Bounds on the lowest ²Σ⁺ and ⁴Σ⁺ levels of LiH₃³⁺ (line, R = 2.5 bohr)

Three electrons move in the continuum around fixed nuclei: H(1), Li, H(2) and H(3) lie on a line in that order, with spacing R, where R = 2.5. In atomic units Ĥ = h₁ + h₂ + h₃ + 1/r₁₂ + 1/r₁₃ + 1/r₂₃, with h = −∇²/2 − 1/r_H(1) − 3/r_Li − 1/r_H(2) − 1/r_H(3). Energies omit the nuclear repulsion, 1/2.5 + 2·3/2.5 + 1/5 + 3/5 + 1/7.5 ≈ 3.733. The point group is C∞v, of whose rotations about the z axis only multiples of 45° are used to sort the states. In each of the sectors ²Σ⁺ (totally symmetric) and ⁴Σ⁺, the levels are E₀ ≤ E₁ ≤ …, with each multiplet counted once. Enclose E₀.

Bounds are rounded outwards (lower ones and ρ down, upper ones up). Percentage gaps come from the printed numbers.

The simplest bound unites the centres. With the hydrogen-like g_A = −∇²/2 − 6/r_A, h = (1/6)g_H(1) + (1/2)g_Li + (1/6)g_H(2) + (1/6)g_H(3), so dropping the repulsion and filling each g's shells gives at least −40.5 for doublets (1s² 2s) and −27 for quartets (1s 2s 2p). The states of h below −1 are counted by the eigenvalues above 1 of its Birman–Schwinger kernel. Expanding that in 1540 Sturmians, with a bound on the rest, shows that eigenvalue number 19 is at most 0.962, so there are only 18: 8×σ + 4×π + δ. Gaussian orbitals |i⟩ approximate those, and 5×σ + π more allow for correlation. Bounds on their residuals prove h ≥ Σ eᵢ|i⟩⟨i| − 1(1 − P), where P projects on all 25. These are the main ones used below, with their radius about the centre of charge, their mean inverse distance from each kind of centre (which shows where they sit) and their e:

orbital | √⟨r²⟩ | ⟨1/r_H(1)⟩ | ⟨1/r_Li⟩ | ⟨1/r_H(2)⟩ | ⟨1/r_H(3)⟩ | e
1σ | 1.01 | 0.40 | 3.00 | 0.40 | 0.20 | −5.502
2σ | 1.75 | 0.29 | 0.62 | 0.90 | 0.30 | −2.388
3σ | 2.69 | 0.80 | 0.68 | 0.32 | 0.17 | −2.211
1π | 1.86 | 0.36 | 0.79 | 0.38 | 0.20 | −2.050
4σ | 2.8 | 0.23 | 0.53 | 0.66 | 0.54 | −1.804
5σ | 3.3 | 0.69 | 0.49 | 0.33 | 0.32 | −1.590
1δ | 3.0 | 0.28 | 0.41 | 0.31 | 0.19 | −1.243

Without repulsion a configuration has its bare energy, the sum of its e. Bazley's projection restores part of the repulsion: by Cauchy–Schwarz, 1/r₁₂ is at least the operator that is (Q r₁₂ Q)⁻¹ on a set Q of orbital pairs and 0 elsewhere. One use of it is to split Ĥ into pairs, as half the sum of hᵢ + hⱼ + 2/rᵢⱼ. Each term is then above −6.997 (³Σ⁺) as a triplet and −8.040 (¹Σ⁺) as a singlet. That gives (3/4)(−6.997 − 8.040) ≥ −11.278 for doublets, which have on average 3/2 pairs of each kind, and (3/2)(−6.997) ≥ −10.496 for quartets, whose three pairs are all triplets. With the three projected repulsions kept together, a state with an electron outside P is only known to lie above the other two electrons' bound plus that electron's −1. That is a ceiling on the bounds, at −9.434 − 1 = −10.434 for doublets and −7.399 − 1 = −8.399 for quartets. With all pairs in Q, the sectors with the lowest bounds are:

sector | lowest configuration | bare | configurations | E₀ ≥
²Σ⁺ | (1σ)² 2σ | −5.502 − 5.502 − 2.388 = −13.392 | 1091 | −10.925
²Π | (1σ)² 1π | −5.502 − 5.502 − 2.050 = −13.054 | 1110 | ceiling
²Δ | (1σ)² 1δ | −5.502 − 5.502 − 1.243 = −12.247 | 545 | ceiling
⁴Σ⁺ | 1σ 2σ 3σ | −5.502 − 2.388 − 2.211 = −10.101 | 426 | −8.853
⁴Π | 1σ 2σ 1π | −5.502 − 2.388 − 2.050 = −9.940 | 510 | −8.485
⁴Σ⁻ | 1σ (1π)² | −5.502 − 2.050 − 2.050 = −9.602 | 218 | ceiling
⁴Δ | 1σ 2σ 1δ | −5.502 − 2.388 − 1.243 = −9.133 | 233 | ceiling
⁴Φ | 1σ 1π 1δ | −5.502 − 2.050 − 1.243 = −8.795 | 75 | ceiling

The next bare energies in ²Σ⁺ are (1σ)² 3σ at −13.215, (1σ)² 4σ at −12.808 and (1σ)² 5σ at −12.594. The next bare energies in ⁴Σ⁺ are 1σ 2σ 4σ at −9.694, 1σ 3σ 4σ at −9.517 and 1σ 2σ 5σ at −9.480. With Q limited to pairs of the lowest orbitals (39 s in all), the ceiling and the first two levels' bounds are:

orbitals | ²Σ⁺ ceiling | E₀ ≥ | E₁ ≥ | ⁴Σ⁺ ceiling | E₀ ≥ | E₁ ≥
2 | −10.628 | −11.840 | −11.433 | −8.714 | −9.633 | −9.519
3 | −10.610 | −11.415 | −11.201 | −8.553 | −9.228 | −9.033
5 | −10.606 | −11.411 | −11.197 | −8.423 | −9.228 | −9.033
7 | −10.587 | −11.088 | −11.040 | −8.414 | −8.883 | −8.867
12 | −10.585 | −11.084 | −10.829 | −8.411 | −8.878 | −8.616
18 | −10.572 | −11.069 | −10.813 | −8.407 | −8.870 | −8.519
21 | −10.557 | −11.051 | −10.794 | −8.404 | −8.864 | −8.511
25 | −10.434 | −10.925 | −10.665 | −8.399 | −8.853 | −8.501

For a normalized ψ of K symmetrized correlated Gaussians, λ = ⟨Ĥ⟩ is an upper bound and r = (Ĥ − λ)ψ is the residual. If λ < ρ ≤ E₁, then (Ĥ − E₀)(Ĥ − ρ) ≥ 0, which gives Temple's E₀ ≥ λ − ‖r‖²/(ρ − λ). Even with half its kinetic energy, h is certified to stay above −11.8. So with T the electrons' kinetic energy and any s > 0, Ĥ + c ≥ (T + s)/2 for c = 35.4 + s/2. Dividing the product by Ĥ + c discounts the residual's short wavelengths, and gives the weighted bound E₀ ≥ λ − μ(ρ + c)/(ρ − λ) for a certified μ ≥ 2⟨r|(T + s)⁻¹|r⟩. Both norms are rounded up far enough to cover the rounding of λ.

²Σ⁺ has ρ = −10.665, s = 10 and c = 40.4:

K | λ | ‖r‖² | μ | Temple's bound | weighted bound | seconds
4 | −10.637 | 25.9 | 0.167 | no bound | no bound | 0.3
8 | −10.709 | 19.8 | 0.0810 | −460.8 | −65.449 | 0.7
16 | −10.744 | 12.6 | 0.0323 | −170.3 | −22.902 | 1.6
32 | −10.759 | 7.26 | 0.0110 | −88.0 | −14.239 | 4.5
64 | −10.764 | 4.03 | 0.00308 | −51.5 | −11.690 | 16
128 | −10.765 | 2.07 | 0.000703 | −31.5 | −10.975 | 59
256 | −10.7659 | 1.17 | 0.000138 | −22.4 | −10.8066 | 240

In the last row ρ − λ = 0.1009, so the weighted bound subtracts 0.000138·29.735/0.1009 ≤ 0.0407.

⁴Σ⁺ has ρ = −8.501, s = 10 and c = 40.4:

K | λ | ‖r‖² | μ | Temple's bound | weighted bound | seconds
4 | −8.687 | 17.5 | 0.121 | −102.8 | −29.439 | 0.4
8 | −8.763 | 11.8 | 0.0617 | −53.9 | −16.276 | 0.8
16 | −8.804 | 8.29 | 0.0361 | −36.2 | −12.605 | 1.9
32 | −8.826 | 6.86 | 0.0149 | −30.0 | −10.289 | 4.9
64 | −8.834 | 3.58 | 0.00521 | −19.6 | −9.334 | 17
128 | −8.837 | 1.94 | 0.00148 | −14.62 | −8.978 | 58
256 | −8.8378 | 1.29 | 0.000334 | −12.67 | −8.8695 | 230

In the last row ρ − λ = 0.3368, so the weighted bound subtracts 0.000334·31.899/0.3368 ≤ 0.0317.

Here are the lower bounds together. In brackets is each one's gap to the best upper bound, relative to the ionization energy (the ion's ground energy, from a separate trial function, less this level's upper bound: −9.281 + 10.765 = 1.484 for ²Σ⁺) and the mean electron repulsion (1.113 for ⁴Σ⁺).

method | ²Σ⁺ | ⁴Σ⁺
united centres | −40.5 (2004%) | −27 (1632%)
bare | −13.392 (177%) | −10.101 (113%)
pairs | −11.278 (35%) | −10.496 (149%)
Bazley, 25 orbitals | −10.925 (11%) | −8.853 (1.4%)
Temple | −22.4 (784%) | −12.67 (344%)
weighted | −10.8066 (2.7%) | −8.8695 (2.8%)
E₀ ∈ | [−10.8066, −10.7659] | [−8.853, −8.8378]

⁴Σ⁺ − ²Σ⁺ is in [1.9129, 1.9688], and the first row whose bound on ⁴Σ⁺ proves that order is "bare". Adding at least 3.733 for the centres puts ²Σ⁺ above −7.074, at least 0.648 above separated ground-state Li⁺ + H + H⁺ + H⁺ (at most −(3 − 5/16)² − 1/2 ≤ −7.722, by a screened 1s² trial function). Adding at least 3.733 for the centres puts ⁴Σ⁺ above −5.120, at least 0.380 above separated ground-state Li²⁺ + H + H + H⁺ (−9/2 − 1/2 − 1/2 = −5.5). The lowest doublet is ²Σ⁺, as the same methods give at least −10.434 in every other sector. The lowest quartet is ⁴Σ⁺, as the same methods give ⁴Π ≥ −8.485 and at least −8.399 in every other sector. The last trial functions have these means, which are not bounds (Σ runs over the electrons or their pairs, and equivalent centres are averaged):

state | kinetic energy | r₁₂ | Σ1/rᵢⱼ | Σ1/r_H(1) | Σ1/r_Li | Σ1/r_H(2) | Σ1/r_H(3)
²Σ⁺ | 7.895 | 2.40 | 2.290 | 0.997 | 5.743 | 1.816 | 0.908
⁴Σ⁺ | 5.972 | 3.32 | 1.113 | 1.626 | 3.942 | 1.698 | 0.771